A strict-correlation bound on the ground state of two electrons hopping on 5 sites of a body-centred cubic lattice

A finite lattice model has two spin-½ electrons, at most two per site. With coordinates in units of 1/√3, the sites are A (1,1,0), B (1,3,0), C (0,0,1), D (0,2,1), E (0,4,1). The Coulomb pair energy 120/r is rounded to w = 120, 104, 63, 52 at squared distances r² = 1, 4/3, 11/3, 16/3. A pair on one site has w = 360. A trap 6r² around D gives the rounded site energies v = A 6, B 6, C 8, D 0, E 8. With n_i counting the particles on site i, the Hamiltonian is Ĥ = T + Σ v_i n_i + W, where W is the total repulsion and T hops with amplitude −t = −20 along the bonds AC, AD, BD, BE. E₀ is its lowest eigenvalue.

Bounds are rounded outwards (lower ones down, upper ones up). Gaps come from the printed numbers.

The pair energies are
    A   B   C   D   E
A 360 104 120 120  63
B     360  63 120 120
C         360 104  52
D             360 104
E                 360

Upper bounds. Without hopping, the best configuration (list of occupied sites) is CE, with repulsion 52 and site energy 16, so E₀ ≤ 68. A trial vector from diagonalizing 25 states of least |S_z| gives E₀ ≤ 34.45, with ⟨n⟩ = A 0.34, B 0.34, C 0.62, D 0.08, E 0.62. Gaps are relative to the 33.55 that hopping gains.

Lower bounds. For any potential u, Ĥ = (T + Σ (v_i + u_i) n_i) + (W − Σ u_i n_i). The first part describes free fermions, and is at least the sum of its lowest filled levels, which are rounded down here. The second is classical, and is at least its minimum over the 15 configurations.
1. Take u = 0. The filled levels sum to −2·30.56 = −61.12. The classical minimum is 52, at CE. So E₀ ≥ −9.12 (gap 130%).
2. Take u = −v, which leaves bare hopping. The filled levels sum to −2·34.65 = −69.30. The classical minimum is 52 + 16 = 68, at CE. So E₀ ≥ −1.30 (gap 107%).
3. Take the mean field of the trial occupations, Σ_{j≠i} w_ij ⟨n_j⟩ + 180⟨n_i⟩, rounded and shifted: u = (6, 6, 0, 11, 0). The filled levels sum to −2·23.69 = −47.38. The classical minimum is 52 + 0 = 52, at CE. So E₀ ≥ 4.62 (gap 89%).
4. Maximize over u, which is Kohn–Sham theory with the strictly correlated functional, and round: u = (16, 16, 0, 57, 0). The filled levels sum to −2·10.93 = −21.86. The classical minimum is 120 − 73 = 47, at AD (tied with AE, BC, BD, CD and DE). So E₀ ≥ 25.14 (gap 28%).

Before u is rounded, mixtures of the free ground states and of the classical minima share one density, A 0.44, B 0.44, C 0.49, D 0.15, E 0.49 (uncertified; rounding makes them total 2.01). The determinant of the filled levels is itself a trial state, with energy at most 105.5, which is worse than not hopping at all. The gap of 9.31 has two sources: the trial vector lies 5.07 above step 4's sum of levels and 4.24 above its classical minimum. Eight of the vector's likeliest configurations are
configuration | repulsion W | Σu | W − Σu above its minimum | probability
CE | 52 | 0 | 5 | 0.345
AE | 63 | 16 | 0 | 0.243
BC | 63 | 16 | 0 | 0.243
AB | 104 | 32 | 25 | 0.088
CD | 104 | 57 | 0 | 0.027
DE | 104 | 57 | 0 | 0.027
AD | 120 | 73 | 0 | 0.012
BD | 120 | 73 | 0 | 0.012

Changing the hopping, with u optimized anew and each gap relative to that hopping's gain:
t | E₀ ≥, with u = 0 | E₀ ≥, best u | E₀ ≤ | gap
2 | 49.6 | 67.1353 | 67.1650 | 3.6%
8 | 31.7 | 57.17 | 59.05 | 21%
20 | −9.2 | 25.14 | 34.45 | 28%
80 | −216.6 | −171.65 | −136.79 | 17%
200 | −632.3 | −584.77 | −532.49 | 8.7%